Freezing one spin at a time: a lower bound for a C₁₂H₁₀ hydrocarbon with one pentagon and one octagon in the Hubbard model

The molecule is C₁₂H₁₀, with the SMILES C=C1C=CC2=CC=CC=CC=C12. Its 12 carbons, numbered in that order, have one π orbital each, and the 13 bonds are 1–2–…–12, 2–12 and 5–12. The Hamiltonian is H = −Σ tᵢⱼhᵢⱼ + U Σ nᵢ↑nᵢ↓, where hᵢⱼ = Σσ (c†ᵢσ cⱼσ + h.c.) hops along a bond. The hopping tᵢⱼ is 1.1 on 1–2 and 3–4, 0.9 on 2–3, 2–12 and 4–5, and 1 on the other bonds, with U = 1.

We bound E₀, the lowest energy of this finite lattice model with 12 π electrons, from below using only 12×12 matrices.

Bounds are rounded outwards (lower ones down, upper ones up), unless marked “about”. Gaps and percentages come from the printed numbers.

The Hückel levels are −2.305, −1.768, −1.491, −1.154, −0.891, 0 (twice), 0.636, 1.350, 1.615, 1.844 and 2.162, so 12 free electrons leave an open shell, with two in the two orbitals at 0. Minimizing the one-body part and the interaction separately gives about −15.22. From above, the best determinant found, which breaks spin symmetry with |n↑ − n↓| up to 0.30, gives −12.337 and a Lanczos vector of spin 0 over 853,776 determinants gives E₀ ≤ −12.536, a correlation energy of 0.199.

Every multiplet has a state with six electrons of each spin. Write H = H↑ + H↓, where H↑ has the up spins' one-body terms and half of the interaction. The down electrons don't move in H↑ (a Falicov–Kimball model), so its minimum is found by freezing them on six atoms, raising those by 0.5, and filling the lowest six levels. H↓ has the same minimum. There are 924 patterns, and all were bounded in interval arithmetic in 0.08 s. These are the lowest eight and the highest two. A bond is cut if just one of its ends holds a frozen electron.

frozen on | equivalent patterns | bonds cut | moving electrons there | energy ≥
{1, 4, 6, 8, 10, 12} | 1 | 12 | 2.08 | −6.4619
{1, 3, 5, 7, 9, 11} | 1 | 12 | 2.08 | −6.4557
{1, 3, 6, 8, 10, 12} | 1 | 12 | 2.10 | −6.4398
{2, 3, 5, 7, 9, 11} | 1 | 12 | 2.13 | −6.4371
{2, 4, 6, 8, 10, 12} | 1 | 12 | 2.12 | −6.4304
{1, 2, 6, 8, 10, 12} | 1 | 9 | 2.22 | −6.4276
{1, 4, 5, 7, 9, 11} | 1 | 10 | 2.18 | −6.4167
{2, 4, 5, 7, 9, 11} | 1 | 12 | 2.15 | −6.4152
{3, 4, 9, 10, 11, 12} | 1 | 5 | 2.78 | −6.1741
{1, 2, 3, 4, 5, 12} | 1 | 2 | 2.72 | −6.1716

With {1, 4, 6, 8, 10, 12} frozen, the filled levels are −2.093, −1.557, −1.259, −0.982, −0.607 and 0.036, and the next is 0.500. No pattern cuts more than its 12 bonds. Before rounding, the filled levels add up to the table's first energy, so E₀ ≥ 2×(−6.4619) = −12.9238. That closes 86% of the distance from −15.22 to the upper bound and leaves 195% of the correlation energy.

Nothing yet makes the frozen and the moving electrons share one density, as the two spins do at Sᶻ = 0 in any multiplet. Adding Σ wᵢ(nᵢ↑ − nᵢ↓) to H↑ and subtracting it from H↓ leaves H unchanged, and keeps the halves mirror images. A moving electron now pays wᵢ and a frozen one −wᵢ. The table gives densities per spin and atom for the pattern above, each rounded on its own, and tuned values of w, with w₁ = 0.

atom | frozen | moving | trial state | w
1 | 1 | 0.33 | 0.47 | 0
2 | 0 | 0.59 | 0.50 | 0.02
3 | 0 | 0.65 | 0.51 | 0.08
4 | 1 | 0.43 | 0.51 | 0.06
5 | 0 | 0.67 | 0.51 | 0.06
6 | 1 | 0.31 | 0.49 | −0.03
7 | 0 | 0.67 | 0.50 | −0.01
8 | 1 | 0.32 | 0.50 | 0
9 | 0 | 0.67 | 0.50 | 0.01
10 | 1 | 0.33 | 0.50 | 0.04
11 | 0 | 0.67 | 0.49 | 0.02
12 | 1 | 0.36 | 0.51 | 0.09

lowest patterns now | bonds cut | filled levels' sum ≥ | Σw over the pattern | energy ≥
{2, 3, 5, 7, 9, 11} | 12 | −6.2687 | 0.18 | −6.4487
{3, 4, 5, 7, 9, 11} | 9 | −6.2281 | 0.22 | −6.4481
{1, 3, 4, 8, 10, 12} | 10 | −6.1771 | 0.27 | −6.4471
{1, 3, 6, 8, 10, 12} | 12 | −6.2659 | 0.18 | −6.4459
{1, 4, 6, 8, 10, 12} | 12 | −6.2841 | 0.16 | −6.4441
{3, 5, 7, 9, 11, 12} | 10 | −6.1932 | 0.25 | −6.4432

So E₀ ≥ 2×(−6.4487) = −12.8974, and the gap shrinks by 7%, to 182% of the correlation energy. For other U and electron numbers N the same steps give:

U | N | a lowest pattern at w = 0 | bonds cut | E₀ ≥ | with tuned w | E₀ ≤ (determinant)
−4 | 12 | {2, 4, 6, 8, 10, 12} | 12 | −32.290 | −32.248 | −29.740
0.5 | 12 | {1, 4, 6, 8, 10, 12} | 12 | −14.016 | −14.007 | −13.767
2 | 12 | {1, 4, 6, 8, 10, 12} | 12 | −11.039 | −10.998 | −9.593
4 | 12 | {1, 3, 5, 7, 9, 11} | 12 | −8.290 | −8.255 | −5.714
8 | 12 | {1, 3, 5, 7, 9, 11} | 12 | −5.249 | −5.244 | −2.973
16 | 12 | {1, 3, 5, 7, 9, 11} | 12 | −2.891 | −2.889 | −1.500
1 | 10 | {1, 6, 8, 9, 11} | 7 | −13.537 | −13.355 | −13.111
1 | 14 | {2, 4, 6, 7, 8, 9, 11} | 9 | −11.462 | −11.381 | −11.119